3-state Potts model on the pyrochlore lattice, with J₁, J₂, J₃, J₄ and J₅

The infinite pyrochlore lattice has sites (0,0,0), (1,1,0), (1,0,1), (0,1,1), repeated with periods (2,2,0), (2,0,2) and (0,2,2), with metric R² = x² + y² + z². Each site has one of 3 colours s, and H = Σ J δ(sᵢ, sⱼ), counting each pair once, with couplings labelled by symmetry class.

class | R² | example | pairs per site
1 | 2 | (0,0,0) to (1,1,0) | 3
2 | 6 | (0,0,0) to (2,−1,1) | 6
3 | 8 | (0,0,0) to (−2,2,0), no site at its midpoint | 3
4 | 10 | (0,0,0) to (−3,1,0) | 6
5 | 14 | (0,0,0) to (3,2,1) | 12

Bound the ground-state energy per site, E₀, for (J₁, J₂, J₃, J₄, J₅) = (5, 2, 2, −2, 2), (6, 3, 1, 1, 1) and (12, 7, 7, 1, 5).

With spatial averages P = ⟨δ(sᵢ, sⱼ)⟩, the energy per site is E = 3J₁P₁ + 6J₂P₂ + 3J₃P₃ + 6J₄P₄ + 12J₅P₅. An inequality that holds in every state of a small cluster can be averaged over all the cluster's symmetry images. That makes it a linear constraint on these moments in any configuration, periodic or not. Below, a, b, c, … are the values on a cluster's sites, in order, and brackets give the classes of their pairs. Each step adds a constraint that the last optimum violates, and minimizes E again. The steps were picked from a wider search, with the final certificate known.

For (5, 2, 2, −2, 2), E = 15P₁ + 12P₂ + 6P₃ − 12P₄ + 24P₅. Term by term, E ≥ −12 at the moments (P₁, P₂, P₃, P₄, P₅) = (0, 0, 0, 1, 0).
On the triangle a (0,0,0), b (−3,1,0), c (0,1,1) [ac in class 1; ab, bc in 4], weights 1, −1, 1 give ⟨Σ N²⟩ = 3 + 2P₁ − 4P₄ ≥ 1, or L₁ = 1 + P₁ − 2P₄ ≥ 0. Here N is the total weight of the sites of one colour, and 3 integers with a given sum have the least Σ N² when as equal as possible. It was −1 at the last optimum; now linear programming gives E ≥ −6 at (0, 0, 0, 1/2, 0).
On the 7-site cluster a (1,1,0), b (2,2,0), c (1,0,1), d (3,2,1), e (2,0,2), f (3,1,2), g (0,3,3) [ab, ac, bd, ce, df, ef in 1; ad, ae, bc, bf, cf, de in 2; af, be, cd in 3; ag, bg, cg, dg, eg, fg in 5], weights 1, 1, 1, 1, 1, 1, 2 give ⟨Σ N²⟩ = 10 + 12P₁ + 12P₂ + 6P₃ + 24P₅ ≥ 9+9+4, or L₂ = −2 + 2P₁ + 2P₂ + P₃ + 4P₅ ≥ 0. It was −2; now E ≥ 3 at (1, 0, 0, 1, 0).
On a (3,0,−1), b (3,−1,0), c (0,0,0), d (0,1,1), e (3,2,1), f (3,1,2) [ab, cd, ef in 1; ae, bf in 3; ac, af, bc, be, de, df in 4; ad, bd, ce, cf in 5], weights 1, 1, −1, 2, −1, −1 give ⟨Σ N²⟩ = 9 − 4P₃ − 16P₄ + 12P₅ ≥ 1, or L₃ = 2 − P₃ − 4P₄ + 3P₅ ≥ 0. It was −2; now E ≥ 33/7 at (3/7, 0, 0, 5/7, 2/7).
On the sites of L₂, unit weights give ⟨Σ N²⟩ = 7 + 12P₁ + 12P₂ + 6P₃ + 12P₅ ≥ 9+4+4, or L₄ = −5 + 6P₁ + 6P₂ + 3P₃ + 6P₅ ≥ 0. It was −5/7; now E ≥ 21/4 at (1/4, 5/12, 0, 5/8, 1/6).
On a (4,0,0), b (1,1,0), c (1,0,1), d (2,3,1), e (2,1,3), with [ab] for δ(a, b), add these lines, whose means follow the arrows:
  [bc] → P₁
  −([bd] + [ce]) → −2P₂
  [de] → P₃
  −([ab] + [ac] + [be] + [cd]) → −4P₄
  [ad] + [ae] → 2P₅
Over 3⁵ states the least sum is −2, so L₅ = 2 + P₁ − 2P₂ + P₃ − 4P₄ + 2P₅ ≥ 0. It was −3/4; now E ≥ 6 at (0, 5/12, 1/2, 1/2, 1/6).
The certificate is E − 6 = L₂ + 2L₃ + 2L₄ + L₅, in which no term is negative. From above, a search of periodic cells suggests colour 1 where z ≡ 0 mod 3; colour 2 for 2; otherwise colour 3 (12-site cell). Per cell 12 of 36, 0 of 72, 12 of 36, 48 of 72 and 48 of 144 pairs are alike, and the moments are (1/3, 0, 1/3, 2/3, 1/3), so 6 ≤ E₀ ≤ 7. The gap, 1/3 + 2/3 = 1, comes from L₂ = 1/3 and L₅ = 2/3. The search did not close it.
Relative to the ordering energy (a uniformly random configuration’s energy minus this one’s), 15 − 7 = 8, the gap went 238%, 163%, 50%, 29%, 22%, 13%, and dropping one constraint widens it to 17% (L₂), 38% (L₃), 29% (L₄) or 22% (L₅). The simpler choice of colour 1 at (0,0,0); colour 2 at (1,1,0); otherwise colour 3, with periods (2,2,0), (2,0,2), (0,2,2) (4-site cell) has moments (1/6, 1/6, 1, 1/6, 1/6), so the certificate's nonzero terms are L₂ = 1/3, L₃ = 5/6, L₄ = 1 and L₅ = 5/2, and it lies 1/3 + 2·(5/6) + 2·1 + 5/2 = 13/2 above the lower bound.

For (6, 3, 1, 1, 1), E = 18P₁ + 18P₂ + 3P₃ + 6P₄ + 12P₅. With L₁ to L₅, E ≥ 7 at (0, 0, 1, 0, 1/3).
On the tetrahedron a (−1,−1,0), b (0,0,0), c (1,0,1), d (0,1,1) [ab, bc, bd, cd in 1; ac, ad in 2], unit weights give ⟨Σ N²⟩ = 4 + 8P₁ + 4P₂ ≥ 4+1+1, or L₆ = −1 + 4P₁ + 2P₂ ≥ 0. It was −1; now E ≥ 9 at (1/4, 0, 5/6, 0, 1/6).
On the tetrahedron a (3,1,−2), b (0,3,−1), c (0,0,0), d (3,2,1) [ad, bc in 4; ab, ac, bd, cd in 5], unit weights give ⟨Σ N²⟩ = 4 + 4P₄ + 8P₅ ≥ 4+1+1, or L₇ = −1 + 2P₄ + 4P₅ ≥ 0. It was −1/3; now E ≥ 19/2 at (1/4, 0, 2/3, 0, 1/4).
On the tetrahedron a (4,0,0), b (2,2,0), c (1,0,1), d (3,1,2) [ad, bc, bd, cd in 2; ab in 3; ac in 4], unit weights give ⟨Σ N²⟩ = 4 + 8P₂ + 2P₃ + 2P₄ ≥ 4+1+1, or L₈ = −1 + 4P₂ + P₃ + P₄ ≥ 0. It was −1/3; now E ≥ 10 at (1/4, 0, 5/6, 1/6, 1/6).
On a (3,0,−1), b (4,0,0), c (1,1,0), d (2,2,0), e (2,−1,1), f (1,0,1), g (4,1,1), k (3,1,2) [ab, bg, cd, cf, ef, gk in 1; ac, ad, ae, ag, be, bk, ce, df, dg, dk, ek, fk in 2; af, bd, ck, eg in 3; ak, bc, bf, cg, de, fg in 4], unit weights give ⟨Σ N²⟩ = 8 + 12P₁ + 24P₂ + 8P₃ + 12P₄ ≥ 9+9+4, or L₉ = −7 + 6P₁ + 12P₂ + 4P₃ + 6P₄ ≥ 0. It was −7/6; now E ≥ 21/2 at (1/4, 0, 1, 1/4, 1/8).
On the tetrahedron a (3,3,0), b (1,0,1), c (0,1,1), d (2,0,2) [bc, bd in 1; cd in 2; ab, ac, ad in 5], unit weights give ⟨Σ N²⟩ = 4 + 4P₁ + 2P₂ + 6P₅ ≥ 4+1+1, or L₁₀ = −1 + 2P₁ + P₂ + 3P₅ ≥ 0. It was −1/8; now E ≥ 11 at (2/9, 1/18, 1, 1/6, 1/6).
On the tetrahedron a (3,−1,0), b (2,2,0), c (1,0,1), d (4,1,1) [ac, ad, bc, bd in 2; ab, cd in 4], unit weights give ⟨Σ N²⟩ = 4 + 8P₂ + 4P₄ ≥ 4+1+1, or L₁₁ = −1 + 4P₂ + 2P₄ ≥ 0. It was −4/9; now E ≥ 45/4 at (1/6, 1/6, 3/4, 1/6, 1/6).
The certificate is E − 45/4 = (3/2)L₆ + (3/16)L₇ + (3/4)L₉ + (15/4)L₁₀ + (9/16)L₁₁. Take colour 1 at (1,1,0), (1,0,1), (1,3,2), (1,1,4); colour 2 at (0,1,1), (0,3,3), (1,0,5), (0,1,5); otherwise colour 3, with periods (2,0,2), (0,4,0), (−2,2,4) (12-site cell). Per cell 6 of 36, 12 of 72, 27 of 36, 12 of 72 and 24 of 144 pairs are alike, which matches the optimum, so E₀ = 45/4.
Relative to the ordering energy, 19 − 45/4 = 31/4, the gap went 55%, 29%, 23%, 16%, 9.7%, 3.2%, 0, and dropping one constraint reopens it to 16% (L₆), 0.81% (L₇), 3.2% (L₉), 2.1% (L₁₀) or 3.2% (L₁₁). For general couplings the multipliers are (2J₁ − 2J₂ − 3J₃ + 4J₄ − 4J₅)/2 on L₆, (6J₁ − 24J₂ − 9J₃ + 48J₄)/16 on L₇, 3J₃/4 on L₉, (8J₂ + 3J₃ + 16J₅ − 2J₁ − 16J₄)/4 on L₁₀ and (24J₂ − 6J₁ − 27J₃)/16 on L₁₁. Varying J₄ alone, the proof holds for 15/16 ≤ J₄ ≤ 31/16.

For (12, 7, 7, 1, 5), E = 36P₁ + 42P₂ + 21P₃ + 6P₄ + 60P₅. With L₁ to L₁₁, E ≥ 37 at (1/3, 1/3, 0, 1/6, 1/6).
On the tetrahedron a (2,0,−2), b (2,−2,0), c (0,0,0), d (0,1,1) [cd in 1; ab, ac, bc in 3; ad, bd in 5], unit weights give ⟨Σ N²⟩ = 4 + 2P₁ + 6P₃ + 4P₅ ≥ 4+1+1, or L₁₂ = −1 + P₁ + 3P₃ + 2P₅ ≥ 0. It was −1/3; now E ≥ 928/25 at (73/150, 3/20, 3/50, 17/50, 1/6).
On the tetrahedron a (0,0,0), b (2,3,1), c (3,1,2), d (1,2,3) [bc, bd, cd in 2; ab, ac, ad in 5], unit weights give ⟨Σ N²⟩ = 4 + 6P₂ + 6P₅ ≥ 4+1+1, or L₁₃ = −1 + 3P₂ + 3P₅ ≥ 0. It was −1/20; now E ≥ 557/15 at (7/15, 1/6, 1/15, 29/90, 1/6).
On a (0,0,0), b (1,1,0), c (1,0,1), d (0,1,1), e (3,2,1), f (2,3,1), g (3,1,2), k (1,3,2), l (2,1,3), m (1,2,3) [ab, ac, ad, bc, bd, cd, ef, eg, fk, gl, km, lm in 1; be, bf, cg, cl, dk, dm, ek, el, fg, fm, gm, kl in 2; bg, bk, ce, cm, df, dl, em, fl, gk in 3; bl, bm, cf, ck, de, dg in 4; ae, af, ag, ak, al, am in 5], unit weights give ⟨Σ N²⟩ = 10 + 24P₁ + 24P₂ + 18P₃ + 12P₄ + 12P₅ ≥ 16+9+9, or L₁₄ = −4 + 4P₁ + 4P₂ + 3P₃ + 2P₄ + 2P₅ ≥ 0. It was −13/45; now E ≥ 38 at (1/4, 1/6, 1/2, 1/4, 1/6).
The certificate is E − 38 = 12L₂ + 2L₁₃ + 3L₁₄. Take colour 1 at (0,1,−3), (3,2,−3), (3,0,−1), (1,2,−1), (0,3,−1), (2,−2,0), (0,0,0), (1,5,0), (3,−2,1), (1,0,1), (0,5,1), (2,0,2), (0,2,2), (1,3,2), (3,5,2), (2,−3,3), (1,−2,3), (1,1,4), (2,2,4), (3,3,4), (0,4,4), (2,−1,5), (3,1,6), (2,1,7); colour 2 at (1,1,−4), (1,0,−3), (1,−1,−2), (3,1,−2), (1,3,−2), (1,−2,−1), (3,4,−1), (1,−3,0), (3,−1,0), (1,1,0), (3,3,0), (1,−4,1), (3,2,1), (1,4,1), (3,−3,2), (1,−1,2), (3,1,2), (3,0,3), (1,2,3), (3,4,3), (3,−1,4), (1,0,5), (3,2,5), (3,0,7); otherwise colour 3, with periods (4,0,0), (0,6,6), (0,6,−6) (72-site cell). Per cell 40 of 216, 80 of 432, 120 of 216, 128 of 432 and 160 of 864 pairs are alike, and the moments are (5/27, 5/27, 5/9, 8/27, 5/27), so 38 ≤ E₀ ≤ 39. The gap, 12·(1/27) + 2·(1/9) + 3·(1/9) = 1, comes from L₂ = 1/27, L₁₃ = 1/9 and L₁₄ = 1/9. The search did not close it.
Relative to the ordering energy, 55 − 39 = 16, the gap went 13%, 12%, 12%, 6.3%, and dropping one constraint widens it to 21% (L₂), 9.4% (L₁₃) or 12% (L₁₄). The simpler choice of colour 1 at (0,0,0), (4,0,0), (2,2,0), (1,0,1), (1,2,3), (1,0,5), (0,2,6), (1,2,7); colour 2 at (5,0,1), (0,1,1), (4,1,1), (2,3,1), (0,2,2), (0,3,3), (0,1,5), (0,3,7); otherwise colour 3, with periods (2,0,2), (0,4,0), (6,0,−6) (24-site cell) has moments (1/6, 1/6, 13/18, 7/36, 1/6), so the certificate's nonzero terms are L₂ = 1/18 and L₁₄ = 2/9, and it lies 12·(1/18) + 3·(2/9) = 4/3 above the lower bound.

The searches whose results were kept took 1 s.